A particle in a polyomino of 20 squares

· · A B · ·
· C D E · ·
· F G H I J
· K L M N O
P Q R S T ·

A to T are unit squares. Bound the lowest eigenvalue λ of the continuum −∇² in the lettered region, with ψ = 0 on its walls. Which shared edges matter most to the lower bound?

Bounds are rounded outwards (lower ones down, upper ones up). Gaps and losses come from the printed bounds.

Enlarging the region lowers λ, so the enclosing 6×5 box gives λ ≥ π²(1/36 + 1/25) ≥ 0.6689. Rounding it into a disc of the same area 20 also lowers it (Faber–Krahn), so λ ≥ 2.4048²π/20 ≥ 0.9084. Along a wall-to-wall chord of length ℓ, the kinetic energy is at least π²/ℓ² per unit probability. Summed over the axis-parallel chords through a point, 1/ℓ² is 1/25 + 1/25 = 2/25 in G, H, L, M, R and S; 1/25 + 1/16 = 41/400 in F, K and Q; 1/25 + 1/9 = 34/225 in D, E, I, N and T; 1/16 + 1/9 = 25/144 in C; 1/25 + 1/4 = 29/100 in A, B, J and O; 1/25 + 1 = 26/25 in P. So λ ≥ 2π²/25 ≥ 0.7895.

The inscribed 3×4 rectangle CDEFGHKLMQRS gives λ ≤ 25π²/144 ≤ 1.714. A better trial state mixes the normalized ground states of four rectangles, each extended by zero: u₁ on CDEFGHKLMQRS (3×4, level 1.714), u₂ on FGHIKLMNQRST (4×3, level 1.714), u₃ on ABDEGHLMRS (2×5, level 2.863) and u₄ on FGHIJKLMNO (5×2, level 2.863). Where they overlap, (∫uᵢuⱼ, ∫∇uᵢ·∇uⱼ) is (0.794, 0.980) for u₁u₂; (0.753, 1.13) for u₁u₃ and u₂u₄; (0.622, 0.630) for u₁u₄ and u₂u₃; (0.544, 0.430) for u₃u₄. These are rounded to the safe side, and ψ = 10u₁ + 10u₂ + 3u₃ + 3u₄ has ∫ψ² ≥ 551.592 and ∫|∇ψ|² ≤ 809.274, so λ ≤ 1.468.

Hersch's method gives each shared edge its own number p, and adds p∫ψ² over that edge to the energy on one side and −p∫ψ² on the other, which changes nothing in total. Each square then separates into intervals with these Robin coefficients at their ends (∞ at walls), and λ is at least the lowest square's level. The table gives each interval's two coefficients and its ground state, with rounded constants and coordinates measured within the square, and adds up the exact levels, each rounded down.

square | x ends: ground state | y ends: ground state | level ≥
A | (∞, 0.48): sin(1.83x) | (−1.63, ∞): sinh(1.46(1−y)) | 3.340 − 2.146 = 1.194
B | (−0.48, ∞): sin(1.19(1−x)) | (−1.07, ∞): sinh(0.461(1−y)) | 1.407 − 0.213 = 1.194
C | (∞, −1.05): sinh(0.389x) | (−0.51, ∞): sin(1.15(1−y)) | −0.152 + 1.333 = 1.181
D | (1.05, 0.2): cos(1.00x − 0.81) | (−0.53, 1.63): sin(0.415(1−y) + 0.25) | 1.008 + 0.172 = 1.180
E | (−0.2, ∞): sin(1.43(1−x)) | (−0.95, 1.07): sinh(0.929(1−y) + 1.3) | 2.050 − 0.864 = 1.186
F | (∞, −0.76): sin(0.828x) | (0.05, 0.51): cos(0.701y − 0.071) | 0.686 + 0.490 = 1.176
G | (0.76, 0.1): cos(0.848x − 0.73) | (0.01, 0.53): cos(0.678y − 0.015) | 0.719 + 0.459 = 1.178
H | (−0.1, 0.96): cos(0.767x + 0.13) | (−0.1, 0.95): cos(0.764y + 0.13) | 0.588 + 0.583 = 1.171
I | (−0.96, 1.07): sinh(0.942(1−x) + 1.4) | (−0.19, ∞): sin(1.44(1−y)) | −0.887 + 2.072 = 1.185
J | (−1.07, ∞): sinh(0.461(1−x)) | (−0.49, ∞): sin(1.18(1−y)) | −0.213 + 1.382 = 1.169
K | (∞, −0.74): sin(0.861x) | (0.59, −0.05): cos(0.656y − 0.73) | 0.740 + 0.430 = 1.170
L | (0.74, −0.01): cos(0.759x − 0.77) | (0.77, −0.01): cos(0.771y − 0.78) | 0.576 + 0.595 = 1.171
M | (0.01, 0.53): cos(0.678x − 0.015) | (0.76, 0.1): cos(0.848y − 0.73) | 0.459 + 0.719 = 1.178
N | (−0.53, 1.64): sin(0.419(1−x) + 0.25) | (1.05, 0.19): cos(0.999y − 0.81) | 0.175 + 0.997 = 1.172
O | (−1.64, ∞): sinh(1.48(1−x)) | (∞, 0.49): sin(1.83y) | −2.184 + 3.356 = 1.172
P | (∞, −2.96): sinh(2.94x) | (∞, ∞): sin(πy) | −8.665 + 9.869 = 1.204
Q | (2.96, −0.73): sin(0.199x + 0.067) | (∞, −0.59): sin(1.06y) | 0.039 + 1.133 = 1.172
R | (0.73, −0.05): cos(0.722x − 0.79) | (∞, −0.77): sin(0.812y) | 0.521 + 0.659 = 1.180
S | (0.05, 0.51): cos(0.701x − 0.071) | (∞, −0.76): sin(0.828y) | 0.490 + 0.686 = 1.176
T | (−0.51, ∞): sin(1.15(1−x)) | (∞, −1.05): sinh(0.389y) | 1.333 − 0.152 = 1.181

Hence λ ≥ 1.169, set by J. Subdividing tightens this. Each row below uses the optimal p on its grid for the lower bound, and Rayleigh–Ritz with piecewise biquadratic functions for the upper one. Graded parts grow as 1:3:5:… from both ends.

parts per side | numbers p | functions | lower | upper | gap/upper | time
1 | 29 | 59 | 1.176 | 1.240 | 5.2% | 10 ms
2 equal | 138 | 277 | 1.201 | 1.234 | 2.7% | 20 ms
4 equal | 596 | 1193 | 1.215 | 1.231 | 1.3% | 60 ms
8 equal | 2472 | 4945 | 1.2231 | 1.2297 | 0.54% | 0.2 s
8 graded | 2472 | 4945 | 1.2256 | 1.2291 | 0.28% | 0.2 s
16 graded | 10064 | 20129 | 1.22799 | 1.22898 | 0.081% | 1.3 s

The certificate's 1.169 closes 81% of the gap between Faber–Krahn's 0.9084 and the upper bound 1.22898.

The undivided squares give 1.176 with optimal p. Here one edge at a time is held at p = 0, a plain Neumann cut, and the others are re-optimized.

edge | size of its best p | λ ≥ | loss
E–H or H–I | 0.96 | 1.091 | 0.085
F–G or M–S | 0.76 | 1.098 | 0.078
L–R | 0.77 | 1.103 | 0.073
K–L | 0.74 | 1.107 | 0.069
A–D or N–O | 1.64 | 1.116 | 0.060
C–D or N–T | 1.05 | 1.127 | 0.049
D–G or M–N | 0.53 | 1.130 | 0.046
Q–R | 0.73 | 1.164 | 0.012
B–E or I–J | 1.07 | 1.164 | 0.012
P–Q | 2.96 | 1.164 | 0.012
K–Q | 0.59 | 1.166 | 0.010
C–F or S–T | 0.51 | 1.168 | 0.008
D–E or I–N | 0.20 | 1.173 | 0.003
G–H or H–M | 0.10 | 1.173 | 0.003

No other edge costs more than the last row. The largest p, 2.96 at P–Q, isn't the most needed: its two squares hold 1.0% of the best trial state, and those of E–H hold 16%.